Casimir bounds for Fe₈ as a sulfide-bridged doubly bridged double cubane

All 8 sites are Fe²⁺ (s = 2). H = Σ J Sᵢ·Sⱼ over 14 bonds (model values, cm⁻¹):
J = 150 on 3–6, 4–5
J = 100 on 1–2, 1–3, 1–4, 2–3, 2–4, 3–4, 5–6, 5–7, 5–8, 6–7, 6–8, 7–8
Bound E₀, the lowest of its 390,625 energies, by splitting H into solvable pieces.

Bounds are rounded outwards (lower ones down, upper ones up). Gaps, the slack and its shares come from the printed numbers.

If H is a sum of pieces, E₀ is at least the sum of their lowest eigenvalues. S(A) sums the spins on the sites A, so S(A)² = Σ s(s+1) + 2Σ Sᵢ·Sⱼ. Two such spins of sizes a and b, coupled to c (written a ⊗ b → c), have S(A)·S(B) = [c(c+1) − a(a+1) − b(b+1)]/2. Images are under the 16 symmetries generated by (7 8), (3 4)(5 6), (1 2) and (1 7)(2 8)(3 5)(4 6).

Minimizing each bond, E₀ ≥ −12×100×2×(2 + 1) − 2×150×2×(2 + 1) = −9000. That would need S₃·S(1,2,4,6) = −4×6 = −24, below its minimum −18.

A star is a site with some of its neighbours. A linear program shares the couplings among stars:
  50 S₃·S(1,2,4,6) ≥ −50×2×(8 + 1) = −900; likewise S₄·S(1,2,3,5), S₅·S(4,6,7,8) and S₆·S(3,5,7,8)
  25 S₃·S(1,2,6) ≥ −25×2×(6 + 1) = −350; likewise S₄·S(1,2,5), S₅·S(4,7,8) and S₆·S(3,7,8)
  25 S₁·S(2,3) ≥ −25×2×(4 + 1) = −250 [8 images]
Pairs in several pieces get their full J: 4×25 = 100 on 1–2; 50 + 2×25 = 100 on 1–3; 2×50 = 100 on 3–4; 2×50 + 2×25 = 150 on 3–6 (and pairs equivalent by symmetry). So E₀ ≥ −4×900 − 4×350 − 8×250 = −7000. No weights do better: ⟨Sᵢ·Sⱼ⟩ = −6 on 1–2, 3–6, 4–5, 7–8; −4 on 1–3, 1–4, 2–3, 2–4, 3–4, 5–6, 5–7, 5–8, 6–7, 6–8 obeys all such inequalities at this energy. But it makes S(1,2,3,4)² = 24 + 2×(−6 − 5×4) = −28, below its minimum 0.

Adding triangles and tetrahedra:
  50 S(1,2,3,4)² ≥ 0; likewise S(5,6,7,8)²
  150 S₃·S₆ ≥ −150×2×(2 + 1) = −900; likewise S₄·S₅
Subtract the squares' s(s+1) terms, 400×6 = 2400. So E₀ ≥ −2×900 − 2400 = −4200. Bicliques such as S(1,2)·S(3,4) gain nothing.

S(A)², S(B)² and S(A)·S(B) commute, so mixed pieces are solvable too, bonded or not:
  50 S₃·S(1,2,4,6) + 12.5 S(1,2,4,6)² is least at 2 ⊗ 4 → 2: 50×(−10) + 12.5×20 = −250 [4 images]
  −25 S₃·S(5,7,8) + 12.5 S(5,7,8)² is least at 2 ⊗ 2 → 4: −25×4 + 12.5×6 = −25 [4 images]
  50 S₃·S₆ ≥ −50×2×(2 + 1) = −300; likewise S₄·S₅
Pairs in several pieces get their full J: 4×25 = 100 on 1–2; 50 + 2×25 = 100 on 1–3; 25 − 25 = 0 on 1–5; 2×50 = 100 on 3–4; 2×25 − 2×25 = 0 on 3–5; 3×50 = 150 on 3–6 (and pairs equivalent by symmetry). Subtract the squares' s(s+1) terms, 350×6 = 2100. So E₀ ≥ −4×250 − 4×25 − 2×300 − 2100 = −3800.

Any state's mean energy bounds E₀ from above. A collinear state with 2, 3, 5, 7 down frustrates 1–4, 2–3, 5–7, 6–8 and gives −2×600 − 8×400 + 4×400 = −2800. In a coupled state Sᵢ acts as gᵢS(A) (projection theorem), with g = 1 at first. Joining A to B adds the energy K times the product S(A)·S(B), where K = Σ J gᵢgⱼ over the bonds between them:
  Align S(3,5) to 4: g = 1/2.
  Align S(4,6) to 4: g = 1/2.
  S₇ with S₈, 2 ⊗ 2 → 0: product (0 − 6 − 6)/2 = −6, K = 100, energy −600.
  S₁ with S₂, 2 ⊗ 2 → 0: product (0 − 6 − 6)/2 = −6, K = 100, energy −600.
  S(3,5) with S(4,6), 4 ⊗ 4 → 0: product (0 − 20 − 20)/2 = −20, K = 2×100×(1/2)×(1/2) + 2×150×(1/2)×(1/2) = 125, energy −2500.
So E₀ ≤ −2×600 − 2500 = −3700, with S = 0.

method | certified E₀ | relative gap to −3712.9
14 bonds | ≥ −9000.0 | 142%
+ 60 stars | ≥ −7000.0 | 89%
+ 10 triangles and tetrahedra | ≥ −4200.0 | 13%
+ 7 bicliques | ≥ −4200.0 | 13%
10 pieces as above | ≥ −3800.0 | 2.3%
SDP, ⟨O†O⟩ ≥ 0 for O linear in the spins (7 moments, <0.1 s) | ≥ −4200.1 | 13%
SDP, O quadratic (67 moments, 0.1 s) | ≥ −3714.2 | 0.035%
collinear | ≤ −2800.0 | 25%
coupled | ≤ −3700.0 | 0.35%
matrix-product state (5 multiplets kept, S = 0, 1 s) | ≤ −3712.9 | 0

Uncertified ⟨Sᵢ·Sⱼ⟩, averaged over images, in the matrix-product state (coupled state in brackets): −6.00 (−6.00) on 1–2, 0.00 (0.00) on 1–3, −4.71 (−5.00) on 3–4, −5.24 (−5.00) on 3–6. The last split's slack, −3712.9 + 3800 = 87.1, divides among its pieces by how far their means in that state (from unrounded correlations) exceed their minima:
piece | mean | minimum | share with images
50 S₃·S₆ | −261.8 | −300 | 88%
50 S₃·S(1,2,4,6) + 12.5 S(1,2,4,6)² | −248.7 | −250 | 6%
−25 S₃·S(5,7,8) + 12.5 S(5,7,8)² | −23.7 | −25 | 6%